Uncertainty principles compared for a three-term power-law potential in four dimensions

(a) A particle in four dimensions has H = −∇² + V with V = 2r³ + 4r − 1/r (ħ²/2m = 1). E₀ is its lowest energy. Find which inequalities for the kinetic energy T bound E₀, and how well.
(b) As in (a), with V = 2r³ + 4r − 6/r.
(c) As in (a), with V = 2r³ + 4r − 16/r.

Bounds are rounded outwards (lower ones down, upper ones up). Gaps and percentages come from the rounded numbers as printed.

(a) The ground state has no node, so work among radial states. Here ∇²ψ = ψ″ + 3ψ′/r, with weight r³.

The radial field r^q has divergence (q + 3)r^(q − 1), so Cauchy–Schwarz gives 4T⟨r^(2q)⟩ ≥ (q + 3)²⟨r^(q − 1)⟩². The power means ⟨r^k⟩^(1/k) grow with k.

Hardy, q = −1. T ≥ ⟨1/r²⟩, so H ≥ U = 2r³ + 4r − 1/r + 1/r², and
  r²(U − 59/15) = 2r⁵ + 4r³ − 59r²/15 − r + 1 = (r − 3/5)²(2r³ + 12r²/5 + 154r/25 + 598/375) + (r − 163/250)² + 51/62500 ≥ 0
gives E₀ ≥ 59/15 > 3.933.

Coulomb, q = 0. With s = 1/⟨1/r⟩, T ≥ 9/(4s²), while ⟨r³⟩ ≥ s³, ⟨r⟩ ≥ s and ⟨1/r⟩ = 1/s. So ⟨H⟩ ≥ F = 2s³ + 4s − 1/s + 9/(4s²), and
  s²(F − 129/20) = 2s⁵ + 4s³ − 129s²/20 − s + 9/4 = (s − 4/5)²(2s³ + 16s²/5 + 196s/25 + 23/500) + 4(s − 743/1000)² + 3091/250000 ≥ 0
gives E₀ ≥ 129/20 = 6.45.

Heisenberg, q = 1. With s = √⟨r²⟩, T ≥ 4/s². But ⟨r⟩ ≤ s and ⟨1/r⟩ ≥ 1/s point the wrong way for 4r and −1/r, so the minimum of 2s³ + 4s − 1/s + 4/s², about 8.876, is not shown to be a bound. Numerically it lies above E₀.

Sharing T. A share α holds off the attraction, as αT − ⟨1/r⟩ ≥ −1/(9α) by q = 0, and the rest uses q = 1/2, with s = ⟨r⟩ and T ≥ 49/(16s²). The best share is near 0.16. For α = 1/6 the rest is at least F = 2s³ + 4s + 245/(96s²), and
  s²(F − 65/8) = 2s⁵ + 4s³ − 65s²/8 + 245/96 = s(s − 5/6)²(2s² + 10s/3 + 49/6) + (6125/1944)(s − 9/10)² + 5s²/243 ≥ 0
gives E₀ ≥ −2/3 + 65/8 = 179/24 > 7.458.

Upper bound. The mean energy of any trial state is at least E₀. The state ψ = e^(−a²r²/2) has ⟨rⁿ⁺²⟩/⟨rⁿ⟩ = (n + 4)/(2a²) and ⟨r⟩ = 3√π/(4a), and kinetic energy 2a². So ⟨H⟩ = 2a² + 15√π/(4a³) + 3√π/a − √π·a/2, which has a minimum near a = 1.57, and a = 8/5 gives E₀ ≤ 128/25 + 1875√π/2048 + 15√π/8 − 4√π/5 < 8.649.

So 7.458 ≤ E₀ ≤ 8.649, a gap of 24% of the kinetic energy (4.96). Numerically (uncertified) E₀ ≈ 8.6356. On the same scale the lower bounds 3.933, 6.450 and 7.458 miss it by 95%, 44% and 24%, and the upper by 0.27%.

(b) Hardy, q = −1. T ≥ ⟨1/r²⟩, so H ≥ U = 2r³ + 4r − 6/r + 1/r², and
  r²(U + 23/3) = 2r⁵ + 4r³ + 23r²/3 − 6r + 1 = (r − 1/3)²(2r³ + 4r²/3 + 14r/3 + 5/6) + (529/54)(r − 7/23)² ≥ 0
gives E₀ ≥ −23/3 > −7.667.

Coulomb, q = 0. With s = 1/⟨1/r⟩, T ≥ 9/(4s²), while ⟨r³⟩ ≥ s³, ⟨r⟩ ≥ s and ⟨1/r⟩ = 1/s. So ⟨H⟩ ≥ F = 2s³ + 4s − 6/s + 9/(4s²), and
  s²(F + 1) = 2s⁵ + 4s³ + s² − 6s + 9/4 = (s − 3/5)²(2s³ + 12s²/5 + 154s/25 + 9681/5125) + (1156/205)(s − 897/1700)² ≥ 0
gives E₀ ≥ −1.

Heisenberg, q = 1. With s = √⟨r²⟩, T ≥ 4/s². But ⟨r⟩ ≤ s and ⟨1/r⟩ ≥ 1/s point the wrong way for 4r and −6/r, so the minimum of 2s³ + 4s − 6/s + 4/s², about 2.947, is not shown to be a bound. Numerically it lies above E₀.

Sharing T. A share α holds off the attraction, as αT − 6⟨1/r⟩ ≥ −4/α by q = 0, and the rest uses q = 1/2, with s = ⟨r⟩ and T ≥ 49/(16s²). The best share is near 0.73. For α = 2/3 the rest is at least F = 2s³ + 4s + 49/(48s²), and
  s²(F − 111/20) = 2s⁵ + 4s³ − 111s²/20 + 49/48 = (s − 2/3)²(2s³ + 8s²/3 + 20s/3 + 883/636) + (5476/7155)(s − 215/296)² ≥ 0
gives E₀ ≥ −6 + 111/20 = −9/20 = −0.45.

Upper bound. The state ψ = e^(−ar) has ⟨rⁿ⁺¹⟩/⟨rⁿ⟩ = (n + 4)/(2a), and kinetic energy a². So ⟨H⟩ = a² + 30/a³ + 8/a − 4a, which has a minimum near a = 3.00, and a = 3 gives E₀ ≤ 9 + 10/9 + 8/3 − 12 = 7/9 < 0.778.

A more flexible state does better. Take ψ = (1 + 4r)φ with φ = e^(−4r), so that ψ′/φ = −16r. Averaging over the normalized φ², ⟨rⁿ⁺¹⟩/⟨rⁿ⟩ = (n + 4)/8, so ⟨1/r⟩ = 8/3, ⟨r⟩ = 1/2, ⟨r²⟩ = 5/16, ⟨r³⟩ = 15/64, ⟨r⁴⟩ = 105/512 and ⟨r⁵⟩ = 105/512. Then
  norm = ⟨16r² + 8r + 1⟩ = 5 + 4 + 1 = 10
  kinetic = ⟨256r²⟩ = 80
  potential = ⟨32r⁵ + 16r⁴ + 66r³ + 32r² − 92r − 48 − 6/r⟩ = 105/16 + 105/32 + 495/32 + 10 − 46 − 48 − 16 = −1195/16
and E₀ ≤ (80 − 1195/16)/10 = 17/32 < 0.532.

So −0.450 ≤ E₀ ≤ 0.532, a gap of 12% of the kinetic energy (8.38). Numerically (uncertified) E₀ ≈ 0.4586. On the same scale the lower bounds −7.667, −1.000 and −0.450 miss it by 97%, 17% and 11%, and the upper bounds 0.778 and 0.532 by 3.8% and 0.88%.

(c) Hardy, q = −1. T ≥ ⟨1/r²⟩, so H ≥ U = 2r³ + 4r − 16/r + 1/r², and
  r²(U + 191/3) = 2r⁵ + 4r³ + 191r²/3 − 16r + 1 = (r − 1/8)²(2r³ + r²/2 + 131r/32 + 65143/1024) + (3275/3072)(r − 3/40)² ≥ 0
gives E₀ ≥ −191/3 > −63.667.

Coulomb, q = 0. With s = 1/⟨1/r⟩, T ≥ 9/(4s²), while ⟨r³⟩ ≥ s³, ⟨r⟩ ≥ s and ⟨1/r⟩ = 1/s. So ⟨H⟩ ≥ F = 2s³ + 4s − 16/s + 9/(4s²), and
  s²(F + 219/8) = 2s⁵ + 4s³ + 219s²/8 − 16s + 9/4 = (s − 1/4)²(2s³ + s² + 35s/8 + 851/128) + (2925/128)(s − 17/60)² ≥ 0
gives E₀ ≥ −219/8 = −27.375.

Heisenberg, q = 1. With s = √⟨r²⟩, T ≥ 4/s². But ⟨r⟩ ≤ s and ⟨1/r⟩ ≥ 1/s point the wrong way for 4r and −16/r, so the minimum of 2s³ + 4s − 16/s + 4/s², about −13.85, is not shown to be a bound. Numerically it lies above E₀.

Sharing T. A share α holds off the attraction, as αT − 16⟨1/r⟩ ≥ −256/(9α) by q = 0, and the rest uses q = 1/2, with s = ⟨r⟩ and T ≥ 49/(16s²). The best share is near 0.98. For α = 29/30 the rest is at least F = 2s³ + 4s + 49/(480s²), and
  s²(F − 23/10) = 2s⁵ + 4s³ − 23s²/10 + 49/480 = s(s − 1/3)²(2s² + 4s/3 + 14/3) + (160/243)(s − 63/160)² + 11s²/2430 ≥ 0
gives E₀ ≥ −2560/87 + 23/10 = −23599/870 > −27.126.

Upper bound. The state ψ = e^(−ar) has ⟨rⁿ⁺¹⟩/⟨rⁿ⟩ = (n + 4)/(2a), and kinetic energy a². So ⟨H⟩ = a² + 30/a³ + 8/a − 32a/3, which has a minimum near a = 5.51, and a = 11/2 gives E₀ ≤ 121/4 + 240/1331 + 16/11 − 176/3 < −26.781.

So −27.126 ≤ E₀ ≤ −26.781, a gap of 1.1% of the kinetic energy (30.4). Numerically (uncertified) E₀ ≈ −26.7941. On the same scale the lower bounds −63.667, −27.375 and −27.126 miss it by 121%, 1.9% and 1.1%, and the upper by 0.043%.